Quantum bond vibrations in an acyclic C₁₄H₁₆⁻ skeleton

In a Su–Schrieffer–Heeger model without Coulomb terms, 15 π electrons in all, each of spin ½, move on 14 carbon atoms, bonded along 1–2–3–4–5–6–7–8–9, 3–14, 4–13, 5–12, 6–11, 7–10. The one-electron matrix h has −t on each of the 13 bonds, and each t is the coordinate of its own untruncated oscillator, with the potential (t − 1)²/κ and the quantum ω. In units of an unstrained bond's hopping, κ = 0.4 and ω = 0.1. Enclose the ground energy E, counted from the free oscillators' zero-point energy.

Bounds are rounded outwards (lower ones down, upper ones up), and both terms of a bond's energy are rounded so as to lower it. The tables' gaps come from the printed numbers.

At t = 1, det(x + h) = (x − 1)(x + 1)(x⁴ − 4x² + 1)(x⁸ − 8x⁶ + 16x⁴ − 8x² + 1). The occupied Hückel levels are −2.285, −1.932, −1.453, −1.000, −0.688, −0.518, −0.438, 0.438, the last singly, which give −16.190. A Lewis structure that doubles 1–2, 3–14, 4–13, 5–12, 6–11, 7–10, at t = 1.4, gives E ≤ −6·2.4 = −14.4.

At any geometry the electrons' energy is at least −tr|X| + μ, with X = h − μ, and tr|X| ≤ tr(A + XA⁻¹X)/2 for every matrix A > 0. That is quadratic in the t's, so H lies above a set of softened harmonic oscillators. For μ = 0 and a diagonal A, each atom adds −A/2. A bond gains −ct², with c the mean of 1/A on its two atoms, and its ground energy is −c/(1 − κc) + (ω/2)(√(1 − κc) − 1).
A = 1.8, as in McClelland's bound, gives E ≥ −14·0.9 − 13(0.7143 + 0.006) = −21.9639. Better, take A = 1.3 on the seven atoms with one bond, 1.8 on the two atoms with two bonds and 2.2 on the five atoms with three bonds:
two bonds of type 1–2: c = 155/234, 1 − κc = 86/117, energy −0.9012 − 0.0072
five bonds of type 1–3: c = 175/286, 1 − κc = 108/143, energy −0.8102 − 0.0066
two bonds of type 2–3: c = 50/99, 1 − κc = 79/99, energy −0.633 − 0.0054
four bonds of type 3–3: c = 5/11, 1 − κc = 9/11, energy −0.5556 − 0.0048
So E ≥ −(7·1.3 + 2·1.8 + 5·2.2)/2 − 2·0.9084 − 5·0.8168 − 2·0.6384 − 4·0.5604 = −21.2692.

From above, relaxing the bonds to t = 1 + κp, with p the bond order, moves the levels to −2.76, −2.38, −1.85, −1.34, −0.97, −0.75, −0.63, 0.63, at an elastic cost of 2.270. From the unrounded levels, that determinant gives E ≤ −18.435, and mixing in states with one phonon and one electron–hole pair gives E ≤ −18.465 (20 ms). The tables give upper minus lower bound relative to the upper bound's gain over Hückel, here 2.275. The choice A = |X|, with μ at the Fermi level, makes the inequality exact at one geometry, but here μ lies on the half-filled level, so |X| is singular. The first two rows are worked above, and the last bound is a separate certificate with a full matrix A.
A | E ≥ | gap
a number | −21.9639 | 154%
by number of bonds | −21.2692 | 123%
optimized (20 ms) | −18.725 | 11%

The optimized A leaves frequencies of 0.49, 0.51, 0.55, 0.58, 0.62, 0.69, 0.69, 0.80, 0.83, 0.85, 0.87, 0.88, 0.89 times ω. Against the determinant it loses 0.290, 35% of that in the potential's minimum and 65% in zero-point energy, while the phonon admixture gains 0.030. Uncertified:
bonds | relaxed t | mean t in the lower bound
1–2, 8–9 | 1.37 | 1.36
2–3, 7–8 | 1.15 | 1.16
3–4, 6–7 | 1.15 | 1.15
3–14, 7–10 | 1.33 | 1.32
4–5, 5–6 | 1.16 | 1.15
4–13, 6–11 | 1.31 | 1.31
5–12 | 1.30 | 1.31

one change | range of relaxed t | E ≥, optimized A | E ≤ | gap
ω = 0.03 | as above | −18.576 | −18.445 | 5.8%
ω = 0.3 | as above | −19.044 | −18.510 | 23%
ω = 0.5 | as above | −19.309 | −18.546 | 32%
ω = 1 | as above | −19.887 | −18.617 | 52%
κ = 0.1 | 1.04 to 1.09 | −16.853 | −16.755 | 17%
κ = 0.2 | 1.08 to 1.18 | −17.481 | −17.322 | 14%
κ = 0.3 | 1.12 to 1.27 | −18.104 | −17.892 | 12%
κ = 1.2 | 1.36 to 2.14 | −23.742 | −23.113 | 9.1%
κ = 1.5 | 1.42 to 2.43 | −25.659 | −24.881 | 9.0%